A particle in a convex heptagon

The vertices are A(2, 0), B(5, 0), C(8, 2), D(9, 3), E(8, 5), F(5, 5) and G(0, 1). Bound the lowest eigenvalue λ of the continuum −∇² with hard walls.

Bounds are rounded outwards (lower ones down, upper ones up), and mean energies are rounded up. Gaps and errors come from the printed bounds.

Each side has a linear function d that vanishes on it, and a point's distance from it is d/|∇d|.

side | function | length | value at (6, 3) | length/distance
AB | d₁ = y | 3 | 3 | 1
BC | d₂ = 3y + 10 − 2x | √13 | 7 | 13/7
CD | d₃ = y + 6 − x | √2 | 3 | 2/3
DE | d₄ = 21 − 2x − y | √5 | 6 | 5/6
EF | d₅ = 5 − y | 3 | 2 | 3/2
FG | d₆ = 4x + 5 − 5y | √41 | 14 | 41/14
GA | d₇ = x + 2y − 2 | √5 | 10 | 1/2

The area is S = 27.5, the perimeter P = 21.895, and the last column adds up to Q = 9.2857. As 2d₂ + d₅ + d₆ = 30, the inradius is R ≤ 30/(2√13 + 1 + √41) ≤ 2.053. With j = 2.4048255… the first zero of J₀, the classical inequalities for convex regions give:

name | inequality | bound
Hersch | λ ≥ (π/2R)² | 0.5854
Makai | λ ≥ (πP/4S)² | 0.3910
Faber–Krahn | λ ≥ πj²/S | 0.6606
Pólya–Szegő | λ ≤ j²Q/2S | 0.9764
Pólya | λ ≤ (πP/2S)² | 1.565

Next, |∇ψ|² = (1/13)(2∂xψ + 3∂yψ)² + (1/13)(3∂xψ − 2∂yψ)². The longest chords in these directions are (5/3)×(2, 3) (between E and (14/3, 0)) and (27/22)×(3, −2) (between C and (95/22, 49/11)). On a chord t×v, the squared derivative along v costs at least π²/t², so λ ≥ π²(9/325 + 484/9477) ≥ 0.7773.

Barta's bound is the infimum of −∇²φ/φ for a positive φ. With φ = d₁^0.1 d₂^0.8 d₄^0.9 d₅^0.1 d₆^0.9 d₇^0.8 that ratio is

0.09/d₁² + 2.08/d₂² + 0.45/d₄² + 0.09/d₅² + 3.69/d₆² + 0.8/d₇² − 0.48/(d₁d₂) + 0.18/(d₁d₄) + 0.02/(d₁d₅) + 0.9/(d₁d₆) − 0.32/(d₁d₇) − 1.44/(d₂d₄) + 0.48/(d₂d₅) + 33.12/(d₂d₆) − 5.12/(d₂d₇) − 0.18/(d₄d₅) + 4.86/(d₄d₆) + 5.76/(d₄d₇) − 0.9/(d₅d₆) + 0.32/(d₅d₇) + 8.64/(d₆d₇).

Exact Bernstein coefficients on 16 triangles show it to be at least 0.548. At (5.4, 2.3), where d = (2.3, 6.1, 2.9, 7.9, 2.7, 15.1, 8), it is 0.5502. This bound is below Faber–Krahn's.

Crouzeix–Raviart elements prove λ₂ ≥ 1.49, so Temple's bound is mean − variance/(1.49 − mean). The trial states are d₁d₂d₃d₄d₅d₆d₇ times a polynomial. The mean energy and variance below belong to the polynomial that is best for Temple, and Rayleigh's upper bound has its own.

degree | terms | mean | variance | Temple | Rayleigh | gap/Rayleigh | time
0 | 1 | 1.243 | 1.47 | no bound | 1.243 | – | 7 ms
1 | 3 | 1.0114 | 0.611 | no bound | 0.9879 | – | 8 ms
2 | 6 | 0.9436 | 0.5024 | 0.0241 | 0.9089 | 97% | 10 ms
4 | 15 | 0.9233 | 0.389 | 0.2368 | 0.8682 | 73% | 20 ms
6 | 28 | 0.9111 | 0.29876 | 0.3950 | 0.8579 | 54% | 30 ms
8 | 45 | 0.9036 | 0.2196 | 0.5291 | 0.8550 | 38% | 50 ms

Lehmann–Goerisch with 976 quintic finite-element functions gives 0.8529003 ≤ λ ≤ 0.8529008. Measured from the latter, Temple's error at degree 8 is about 150 times Rayleigh's. At C, with 168.7°, ψ grows as r^1.07, but these polynomials as r².